From D towards DQG, one inequality at a time: 1,2,3-triazine (C₃H₃N₃) with C2–H2 at 1.3 Å, (6e, 6o)

The model geometry is planar C2v, with these bond lengths in Å: C1–C2, C1–C3 1.39; C2–N1, C3–N3 1.33; N1–N2, N2–N3 1.29; C1–H1 1.08; C2–H2, C3–H3 1.08. Angles: C3–C1–C2 115°, N1–C2–C1 121°, H2–C2–C1 123°. From there C2–H2 is set to 1.3 Å, the pieces moving rigidly. H is the Coulomb Hamiltonian of 6 electrons in the 6 natural orbitals of a ¹A′ CASSCF/6-31G solution, with 18 inner orbitals (16 a′, 2 a″) kept full. This finite model is defined by its integrals in double precision, and its lower bounds say nothing about the continuum.

Orbitals (Cs labels; main atomic weights):
1 (a′): σ(C2–N1); N1 2p 52%, C2 2p 26%
2 (a′): σ(C2–H2); C2 2p 44%, H2 1s 43%
3 (a″): π(C2–N1); N1 2p 49%, C2 2p 37%
4 (a″): π*(C2–N1); C2 2p 43%, N1 2p 40%
5 (a′): σ*(C2–H2); H2 1s 54%, C2 2p 24%
6 (a′): σ*(C2–N1); C2 2p 36%, N1 2p 29%, C2 2s 15%

The determinant Φ with occupations |222000⟩ lies at −278.4263 hartree. E is H's lowest singlet eigenvalue, in millihartree (mEh) from there, and −E will be called the correlation energy. Starting from the D lower bound, how much does each short violated inequality of type Q or G buy?

Energy bounds are rounded outwards (lower ones down, upper ones up). The gaps and percentages that follow come from the printed numbers.

⟨H⟩ is linear in the one- and two-electron density matrices (the moments), so its minimum under conditions that every state obeys is a lower bound, here certified in interval arithmetic. The minimizing moments are called the optimum. With annihilators a, occupations n = a†a and their total N, ⟨B†B⟩ ≥ 0 for any linear combination B of monomials aa (D), a†a† (Q) or a†a (G). The moments are spin-invariant, and obey the sum rules ⟨X(N − 6)⟩ = ⟨XS_z⟩ = 0 for X = 1 or a†a.

Full CI (95 ¹A′ functions) gives a state Ψ with the leading weights |222000⟩ 0.950, |220200⟩ 0.015, |202020⟩ 0.015, |121101⟩ 0.0092, |022002⟩ 0.0041, |211110⟩ 0.0012 and occupations 1.978, 1.964, 1.956, 0.045, 0.036, 0.022. Ψ proves E ≤ −80.08 and is numerically exact, so a lower bound's gap to that is its own slack. D gives E ≥ −2041.4, a gap of 2449% of the correlation energy, and DQG gives E ≥ −84.75 (5.8%, in 0.1 s). Each step below finds a few monomials that expose a violation in the last optimum, imposes the condition on all their combinations (a small block of its matrix), and minimizes again. Progress is given as a share of the way from D to DQG. Moments are uncertified, and those of the D optimum include the occupations 2.809, 2.957, 0.001, 0.001, 0.056, 0.176.

Step 1. The optimum violates G on orbitals 1 [σ(C2–N1)] and 2 [σ(C2–H2)]. For B = a†₂↑a₁↓, B†B = n₁↓(1−n₂↑) = n₁↓ − n₁↓n₂↑ has the mean 0.017 in Ψ, but −2.411 in that optimum. Then E ≥ −1294.0, up by 747.4, and 38% of the way.

Step 2. The optimum violates Q on orbital 2 [σ(C2–H2)]. For B = a†₂↑a†₂↓, B†B = (1−n₂↑)(1−n₂↓) = 1 − n₂↑ − n₂↓ + n₂↑n₂↓ has the mean 0.016 in Ψ, but −0.759 in that optimum. Then E ≥ −1203.9, up by 90.1, and 43% of the way.

Step 3. The optimum violates G on orbitals 1 [σ(C2–N1)] and 2 [σ(C2–H2)]. Take B₁ = a†₂↑a₁↓ and B₂ = a†₁↑a₂↓.
rounded mean of | Ψ | after step 2
B₁†B₁ = n₁↓(1−n₂↑) = n₁↓ − n₁↓n₂↑ | 0.017 | 0.000
B₂†B₂ = (1−n₁↑)n₂↓ = n₂↓ − n₁↑n₂↓ | 0.010 | −0.373
B₁†B₂ = a†₁↓a₂↑a†₁↑a₂↓ = −a†₁↑a†₁↓a₂↓a₂↑ | −0.001 | 1.384
The last column's −0.373 for B₂ is already impossible, and the cross term makes it worse. For B = B₁ − B₂, ⟨B†B⟩ = 0.000 − 0.373 − 2×1.384 = −3.141, against 0.029 in Ψ. Then E ≥ −1036.1, up by 167.8, and 51% of the way.

Step 4. The optimum violates Q on orbitals 1 [σ(C2–N1)] and 2 [σ(C2–H2)]. Take B₁ = a†₂↑a†₂↓ and B₂ = a†₁↑a†₂↓.
rounded mean of | Ψ | after step 3
B₁†B₁ = (1−n₂↑)(1−n₂↓) = 1 − n₂↑ − n₂↓ + n₂↑n₂↓ | 0.016 | 0.000
B₂†B₂ = (1−n₁↑)(1−n₂↓) = 1 − n₁↑ − n₂↓ + n₁↑n₂↓ | 0.001 | −0.099
B₁†B₂ = −(1 − n₂↓)a†₁↑a₂↑ | 0.002 | −0.703
The last column's −0.099 for B₂ is already impossible, and the cross term makes it worse. For B = B₁ + B₂, ⟨B†B⟩ = 0.000 − 0.099 − 2×0.703 = −1.505, against 0.021 in Ψ. Then E ≥ −786.9, up by 249.2, and 64% of the way.

Step 5. The optimum violates Q on orbitals 1 [σ(C2–N1)] and 3 [π(C2–N1)]. Take B₁ = a†₃↑a†₃↓ and B₂ = a†₁↑a†₁↓.
rounded mean of | Ψ | after step 4
B₁†B₁ = (1−n₃↑)(1−n₃↓) = 1 − n₃↑ − n₃↓ + n₃↑n₃↓ | 0.016 | −0.070
B₂†B₂ = (1−n₁↑)(1−n₁↓) = 1 − n₁↑ − n₁↓ + n₁↑n₁↓ | 0.005 | −0.168
B₁†B₂ = a₃↓a₃↑a†₁↑a†₁↓ = a†₁↑a†₁↓a₃↓a₃↑ | 0.002 | −0.447
The last column's −0.168 for B₂ is already impossible, and the cross term makes it worse. For B = B₁ + B₂, ⟨B†B⟩ = −0.070 − 0.168 − 2×0.447 = −1.132, against 0.025 in Ψ. Then E ≥ −763.0, up by 23.9, and 65% of the way.

Step 6. The optimum violates G on orbitals 1 [σ(C2–N1)] and 2 [σ(C2–H2)]. For B = a†₁↑a₂↑, B†B = (1−n₁↑)n₂↑ = n₂↑ − n₁↑n₂↑ has the mean 0.011 in Ψ, but −0.370 in that optimum. Then E ≥ −731.2, up by 31.8, and 67% of the way.

Step 7. The optimum violates G on orbitals 1 [σ(C2–N1)], 2 [σ(C2–H2)] and 3 [π(C2–N1)]. Take B₁ = a†₁↑a₂↓ and B₂ = a†₃↑a₃↓.
rounded mean of | Ψ | after step 6
B₁†B₁ = (1−n₁↑)n₂↓ = n₂↓ − n₁↑n₂↓ | 0.010 | 0.002
B₂†B₂ = (1−n₃↑)n₃↓ = n₃↓ − n₃↑n₃↓ | 0.006 | −0.011
B₁†B₂ = a†₂↓a₁↑a†₃↑a₃↓ = a†₂↓a†₃↑a₃↓a₁↑ | 0.000 | 0.552
The last column's −0.011 for B₂ is already impossible, and the cross term makes it worse. For B = B₁ − B₂, ⟨B†B⟩ = 0.002 − 0.011 − 2×0.552 = −1.113, against 0.016 in Ψ. Then E ≥ −709.1, up by 22.1, and 68% of the way.

Step 8. The optimum violates Q on orbitals 2 [σ(C2–H2)] and 3 [π(C2–N1)]. Take B₁ = a†₃↑a†₃↓ and B₂ = a†₂↑a†₂↓.
rounded mean of | Ψ | after step 7
B₁†B₁ = (1−n₃↑)(1−n₃↓) = 1 − n₃↑ − n₃↓ + n₃↑n₃↓ | 0.016 | 0.112
B₂†B₂ = (1−n₂↑)(1−n₂↓) = 1 − n₂↑ − n₂↓ + n₂↑n₂↓ | 0.016 | 0.000
B₁†B₂ = a₃↓a₃↑a†₂↑a†₂↓ = a†₂↑a†₂↓a₃↓a₃↑ | 0.002 | −0.579
In the last column B₂ has a mean square of about zero, which by Cauchy–Schwarz leaves no room for such a cross term. For B = B₁ + B₂, ⟨B†B⟩ = 0.112 + 0.000 − 2×0.579 = −1.046, against 0.036 in Ψ. Then E ≥ −706.3, up by 2.8, and 68% of the way.

Step 9. The optimum violates G on orbitals 1 [σ(C2–N1)], 2 [σ(C2–H2)] and 3 [π(C2–N1)]. Take B₁ = a†₃↑a₂↓ and B₂ = a†₁↑a₃↓.
rounded mean of | Ψ | after step 8
B₁†B₁ = n₂↓(1−n₃↑) = n₂↓ − n₂↓n₃↑ | 0.021 | 0.148
B₂†B₂ = (1−n₁↑)n₃↓ = n₃↓ − n₁↑n₃↓ | 0.007 | −0.100
B₁†B₂ = a†₂↓a₃↑a†₁↑a₃↓ = −a†₁↑a†₂↓a₃↓a₃↑ | 0.000 | −0.480
The last column's −0.100 for B₂ is already impossible, and the cross term makes it worse. For B = B₁ + B₂, ⟨B†B⟩ = 0.148 − 0.100 − 2×0.480 = −0.912, against 0.028 in Ψ. Then E ≥ −701.6, up by 4.7, and 68% of the way.

Step 10. The optimum violates G on orbitals 1 [σ(C2–N1)], 2 [σ(C2–H2)] and 5 [σ*(C2–H2)]. Take B₁ = a†₁↑a₂↓ and B₂ = a†₁↑a₅↓.
rounded mean of | Ψ | after step 9
B₁†B₁ = (1−n₁↑)n₂↓ = n₂↓ − n₁↑n₂↓ | 0.010 | 0.021
B₂†B₂ = (1−n₁↑)n₅↓ = n₅↓ − n₁↑n₅↓ | 0.001 | −0.134
B₁†B₂ = (1 − n₁↑)a†₂↓a₅↓ | 0.000 | 0.465
The last column's −0.134 for B₂ is already impossible, and the cross term makes it worse. For B = B₁ − B₂, ⟨B†B⟩ = 0.021 − 0.134 − 2×0.465 = −1.043, against 0.011 in Ψ. Then E ≥ −652.0, up by 49.6, and 71% of the way.

Some later steps, taken in the same way:
step | type | the block's lowest eigenvalue | E ≥ | of the way | gap over −E
15 | G | −0.19 | −557.0 | 76% | 596%
20 | Q | −0.15 | −480.8 | 80% | 500%
30 | G | −0.087 | −415.2 | 83% | 418%
40 | G | −0.041 | −383.7 | 85% | 379%

At step 10, withdrawing the block of step 1, 2, 3, 4, 5, 6, 7, 8, 9 or 10 would cost under 0.1, under 0.1, 37.0, 253.9, 40.4, 42.2, 58.9, 5.4, 13.8 or 49.6 mEh. After step 40, the whole matrices still have an eigenvalue of −0.26 in Q and −0.93 in G.